Sharing the kinetic energy among the terms of the potential −1/r − 10/√r + r² in four dimensions

In the continuum in four dimensions, H = −∇² + V(r) (ħ = 1, mass ½), with V(r) = −1/r − 10/√r + r². Bound the lowest level E for ℓ = 0, ℓ = 2 and ℓ = 4 by splitting H into three one-term problems. Errors, in brackets, are relative to the kinetic energy.

Bounds are rounded outwards (lower ones down, upper ones up), and the scaled levels ε are rounded down. Errors come from the printed numbers.

Give each term a share x of T = −∇². The lowest level of a sum is at least the sum of the lowest levels, which by scaling are ε/x for −1/r, 10^(4/3) ε/x^(1/3) for −10/√r and √x ε for r². Each ε is the level for coefficients of unit size. It depends on λ, where the centrifugal term is (λ² − ¼)/r². For −1/r, ε = −1/(1 + 2λ)². For r², ε = 2 + 2λ. Validated node counts bound ε from below in the other cases. The best shares make ⟨T⟩ equal in the pieces' own ground states. Next, λ²/r² can have its own shares y, so that a piece's kinetic part is proportional to x(−d²/dr² − 1/(4r²)) + yλ²/r², and its own λ is λ√(y/x). The best y make the pieces agree on ⟨1/r²⟩ too. Moments are uncertified, as is a piece's slack, which is its energy in the true state minus its lowest level. Errors are measured from the middle of the true level's interval.

For ℓ = 0, λ = 1, and the true level has −7.39213 < E < −7.39212, ⟨T⟩ ≈ 4.50 and ⟨1/r²⟩ ≈ 2.68. With ε = −1/9, −0.34284 and 4, equal shares give −0.333 − 10.653 + 2.309, or E ≥ −8.68 (29%), and ⟨T⟩ ≈ 1.00, 10.7 and 3.46. Shares 0.158, 0.641 and 0.201 give −0.7032 − 8.5665 + 1.7933, or E ≥ −7.477 (1.9%), with ⟨T⟩ ≈ 4.45, 4.45 and 4.46, and ⟨1/r²⟩ ≈ 2.97, 2.74 and 2.23. With both kinds of share:
term | x | y | own λ | ε | level | ⟨1/r²⟩ | share of slack
−1/r | 0.11 | 0.187 | 1.3038 | −0.0768323 | −0.6985 | 2.70 | 15%
−10/√r | 0.58 | 0.675 | 1.0788 | −0.332174 | −8.5814 | 2.69 | 23%
r² | 0.31 | 0.138 | 0.66720 | 3.3344 | 1.8565 | 2.69 | 62%
This sums to E ≥ −7.424 (0.71%), so y removes 62% of the error. The radial function exp(−½(r/b)²) has ⟨H⟩ ≈ 2/b² − 0.886227/b − 9.19063/√b + 2b². At b = 0.677 that is 4.364 − 1.309 − 11.170 + 0.917, so E ≤ −7.19 (4.5%). The radial function exp(−½(r/b)^1.4) has ⟨H⟩ ≈ 0.855772/b² − 0.607358/b − 7.55221/√b + 4.93577b². At b = 0.436 that is 4.50179 − 1.39302 − 11.43749 + 0.93827, so E ≤ −7.3904 (0.038%).

For ℓ = 2, λ = 3, and the true level has −0.258012 < E < −0.258011, ⟨T⟩ ≈ 5.33 and ⟨1/r²⟩ ≈ 0.464. With ε = −1/49, −0.200595 and 8, equal shares give −0.061 − 6.233 + 4.619, or E ≥ −1.68 (27%), and ⟨T⟩ ≈ 0.184, 6.23 and 6.93. Shares 0.0619, 0.375 and 0.5631 give −0.3297 − 5.9930 + 6.0032, or E ≥ −0.320 (1.2%), with ⟨T⟩ ≈ 5.33, 5.33 and 5.33, and ⟨1/r²⟩ ≈ 0.507, 0.491 and 0.444. With both kinds of share:
term | x | y | own λ | ε | level | ⟨1/r²⟩
−1/r | 0.026 | 0.0706 | 4.9435 | −0.00843683 | −0.32449 | 0.464
−10/√r | 0.23 | 0.414 | 4.0249 | −0.169856 | −5.97271 | 0.463
r² | 0.744 | 0.5154 | 2.4969 | 6.99386 | 6.03258 | 0.464
This sums to E ≥ −0.2647 (0.13%), so y removes 89% of the error. The radial function r² exp(−½(r/b)^1.7) has ⟨H⟩ ≈ 2.548188/b² − 0.447811/b − 6.618607/√b + 6.3165373b². At b = 0.691 that is 5.336732 − 0.648062 − 7.962099 + 3.016027, so E ≤ −0.25740 (0.011%).

For ℓ = 4, λ = 5, and the true level has 4.837856 < E < 4.837857, ⟨T⟩ ≈ 7.06 and ⟨1/r²⟩ ≈ 0.239. With ε = −1/121, −0.149577 and 12, equal shares give −0.025 − 4.648 + 6.928, or E ≥ 2.25 (37%), and ⟨T⟩ ≈ 0.0744, 4.65 and 10.4. Shares 0.0342, 0.244 and 0.7218 give −0.2417 − 5.1571 + 10.1951, or E ≥ 4.796 (0.59%), with ⟨T⟩ ≈ 7.07, 7.05 and 7.06, and ⟨1/r²⟩ ≈ 0.257, 0.251 and 0.235. With both kinds of share:
term | x | y | own λ | ε | level | ⟨1/r²⟩
−1/r | 0.012 | 0.0376 | 8.8506 | −0.00285931 | −0.23828 | 0.240
−10/√r | 0.12 | 0.265 | 7.4302 | −0.11769 | −5.14058 | 0.239
r² | 0.868 | 0.6974 | 4.4818 | 10.9635 | 10.21431 | 0.239
This sums to E ≥ 4.8354 (0.035%), so y removes 94% of the error. The radial function r⁴ exp(−½(r/b)^1.8) has ⟨H⟩ ≈ 4.342051/b² − 0.373254/b − 6.069635/√b + 8.305285b². At b = 0.784 that is 7.064197 − 0.476089 − 6.854954 + 5.104893, so E ≤ 4.83805 (0.0027%).